Anisotropic Rabi model: bounds on ⟨σz⟩

A doublet (σz = ±1, σ₊ = σ₋† = |↑⟩⟨↓|) couples to an untruncated oscillator a. In units of a's quantum,
H = a†a + 0.25σz + 0.6(aσ₊ + a†σ₋) + 0.2(a†σ₊ + aσ₋).
Enclose ⟨σz⟩ in the lowest of the states that H connects to |0,↓⟩ (no quanta).

Bounds are rounded outwards (lower ones down, upper ones up), and pivots are rounded down. Widths come from the printed numbers.

aσ₊ annihilates |0,↓⟩, and a†σ₊ and a†σ₋ alternately generate |0,↓⟩, |1,↑⟩, |2,↓⟩, |3,↑⟩, |4,↓⟩, …. In this chain d(n) = ⟨n|H|n⟩ and β(n) = ⟨n−1|H|n⟩², counting sites from 0.
|2j,↓⟩: d(2j) = 2j − 0.25, β(2j) = 0.36(2j).
|2j+1,↑⟩: d(2j+1) = (2j+1) + 0.25 = 2j + 1.25, β(2j+1) = 0.04(2j+1).
Thus d = −0.25, 1.25, 1.75, 3.25, 3.75, 5.25, 5.75, 7.25, … and β = 0, 0.04, 0.72, 0.12, 1.44, 0.2, 2.16, 0.28, ….

The lowest state is a trial state for H + εσz, whose lowest level therefore obeys E(ε) ≤ E(0) + ε⟨σz⟩. So E(0) is needed from above, and E(±ε) from below. The state ψ = (100, −17, 7, −1) has Σψ² = 10339 and Σdψ² = −2500 + 361.25 + 85.75 + 3.25 = −2049.75, and the links subtract 2(1700√0.04 + 119√0.72 + 7√0.12) ≥ 886.7, so ⟨H⟩ ≤ (−2049.75 − 886.7)/10339 ≤ −0.284. Its own value of σz, (−10000 + 289 − 49 + 1)/10339 ≈ −0.944, is no bound.

For ε = 0.05, d(2j) = 2j − 0.3 and d(2j+1) = 2j + 1.3. For any weight q > 0, a link can lower the energy by at most qψ(n)² + (β/q)ψ(n−1)², by a completed square. So H ≥ diag R, with R(n) = d(n) − q(n) − β(n+1)/q(n+1) and q(0) = 0. The weights q(2j) = 0.8(2j) and q(2j+1) = 0.8(2j+1) give
R(2j) = 2j − 0.3 − 0.8(2j) − 0.05 = 0.4j − 0.35,
R(2j+1) = 2j + 1.3 − 0.8(2j+1) − 0.45 = 0.4j + 0.05.
Beyond site 3, R(n) ≥ R(4) = 0.45 ≥ x = −0.3316, so there the pivots of H − x, eliminated inwards by p(n) = d(n) − x − β(n+1)/p(n+1), are at least q(n). From q(4) = 3.2, rounding down:
p(3): 3.6316 − 1.44/3.2 → 3.1816
p(2): 2.0316 − 0.12/3.1816 → 1.9938
p(1): 1.6316 − 0.72/1.9938 → 1.2704
p(0): 0.0316 − 0.04/1.2704 → 0.0001
All are positive, so E(0.05) ≥ −0.3316.

For ε = −0.05, d(2j) = 2j − 0.2 and d(2j+1) = 2j + 1.2. The same q gives R(2j) = 0.4j − 0.25 and R(2j+1) = 0.4j − 0.05. Beyond site 3, R(n) ≥ R(4) = 0.55 ≥ x = −0.2373, and from q(4) = 3.2:
p(3): 3.4373 − 1.44/3.2 → 2.9873
p(2): 2.0373 − 0.12/2.9873 → 1.9971
p(1): 1.4373 − 0.72/1.9971 → 1.0767
p(0): 0.0373 − 0.04/1.0767 → 0.0001
So E(−0.05) ≥ −0.2373.

Hence ⟨σz⟩ ≥ (−0.3316 + 0.284)/0.05 = −0.952 and ⟨σz⟩ ≤ (−0.284 + 0.2373)/0.05 = −0.934. With more digits in the energies:
last site kept | ε | lower | upper | width/range of σz
1 | ±0.1 | −1.06 | −0.81 | 0.13
1 | ±0.01 | −2.00 | 0.13 | 1.1
1 | ±0.001 | −11.6 | 9.7 | 11
3 | ±0.1 | −0.952 | −0.932 | 0.010
3 | ±0.01 | −0.9471 | −0.9402 | 0.0035
3 | ±0.001 | −0.969 | −0.918 | 0.026
6 | ±0.1 | −0.952 | −0.933 | 0.0095
6 | ±0.01 | −0.9446 | −0.9427 | 9.5e-4
6 | ±0.001 | −0.94380 | −0.94361 | 9.5e-5

The curvature −E″(0) ≈ 0.18 adds about 0.18|ε| to the width at small ε, while errors in the energies are divided by |ε|. From the row with last site 6 and ε = ±0.001, −0.94380 ≤ ⟨σz⟩ ≤ −0.94361.